Delsarte–Yudin bounds for 35 particles on the sphere S⁴ with the soft-core repulsion 1/(1 + (r/1.5)⁶)

N = 35 classical particles lie on the unit sphere in ℝ⁵, and r is the chord between two. The energy E sums 1/(1 + (r/1.5)⁶) over all 595 pairs, and E₀ is its minimum. Particles may coincide.

Bounds are rounded outwards (lower ones down, upper ones up). Gaps and the slack on the trial come from the printed bounds.

Write 1/(1 + (r/1.5)⁶) as f(t), with t = x·y = 1 − r²/2. The zonal polynomials of S⁴ are P₁ = t, P₂ = (5t² − 1)/4, P₃ = (7t³ − 3t)/4, P₄ = (21t⁴ − 14t² + 1)/8, P₅ = (33t⁵ − 30t³ + 5t)/8, … By the addition theorem, each structure factor S_k = 1 + (2/35) Σ_pairs P_k(t) is a sum of squares. For h = Σ c_k P_k,
E = 612.5 c₀ − 17.5 h(1) + Σ_pairs (f − h) + 17.5 Σ_(k≥1) c_k S_k,
so E₀ ≥ 612.5 c₀ − 17.5 h(1) if h ≤ f and c₁, c₂, … ≥ 0. Numerically f = 0.598 + 0.568 P₁ + 0.00773 P₂ − 0.180 P₃ − 0.0512 P₄ + 0.0383 P₅ + 0.0263 P₆ + … The negative P₃ term rules out h = f.

Linear programs find h, and interval arithmetic proves h ≤ f. The dual optimum (uncertified) gives a particle w partners at each contact point t, and its first negative S_k shows the least degree worth trying next.
degree | t (w) with w ≥ 0.01 | f(t) | lower bound | next S_k ≤ −0.002 (k ≤ 20) | seconds
1 | −0.417 (24.7), 1 (9.3) | 0.334, 1 | 306.91 | – | 0.03

The best of 300 descents puts the particles on 4 sites, to within r = 0.02: 3 sites holding 9 and 1 site holding 8. Pairs of sites lie at t = −0.353 (×3), −0.313 (×3). Its S_k start 0.0055, 5.9, 14, 7.8, 6.5, 11. Its verified energy gives 306.91 ≤ E₀ ≤ 308.10. Random positions average 355.94, so the correlation energy (the amount that the upper bound saves) is 47.84. Relative to the correlation energy, the gap is 2.5% at degree 1.

A short certificate is exactly
h = 0.5295 + 0.47 P₁,
with h ≤ f proved on 9 subintervals. It has h(1) = 0.9995 against f(1) = 1, so E₀ ≥ 306.82. Its slack on the trial is 1.28. From unrounded values, S₁ supplies 3.6% of that. The table shares out the rest, assigning the trial's pairs to the nearest local minimum of f − h.
t | P₁ | f | h | pairs | share of slack
−0.418 | −0.418 | 0.3331 | 0.3330 | 459 | 91.1%
1 | 1 | 1.0000 | 0.9995 | 136 | 5.3%

The same h gives E₀ ≥ 0.26475N² − 0.49975N for every N.
N | lower | trial's sites × occupancy | upper
33 | 271.82 | 1×9 + 3×8 | 272.98
34 | 289.05 | 2×9 + 2×8 | 290.31
35 | 306.82 | 3×9 + 1×8 | 308.10
36 | 325.12 | 4×9 | 326.38
37 | 343.95 | 1×10 + 3×9 | 345.38

Must particles come close? If all pairs have r ≥ r₀, h ≤ f is only needed there, and degree 20 gives E ≥ 307.01 for r₀ = 0.05, E ≥ 307.29 for r₀ = 0.1 and E ≥ 308.52 for r₀ = 0.2. The last exceeds the upper bound, so every ground state has a pair with r < 0.2.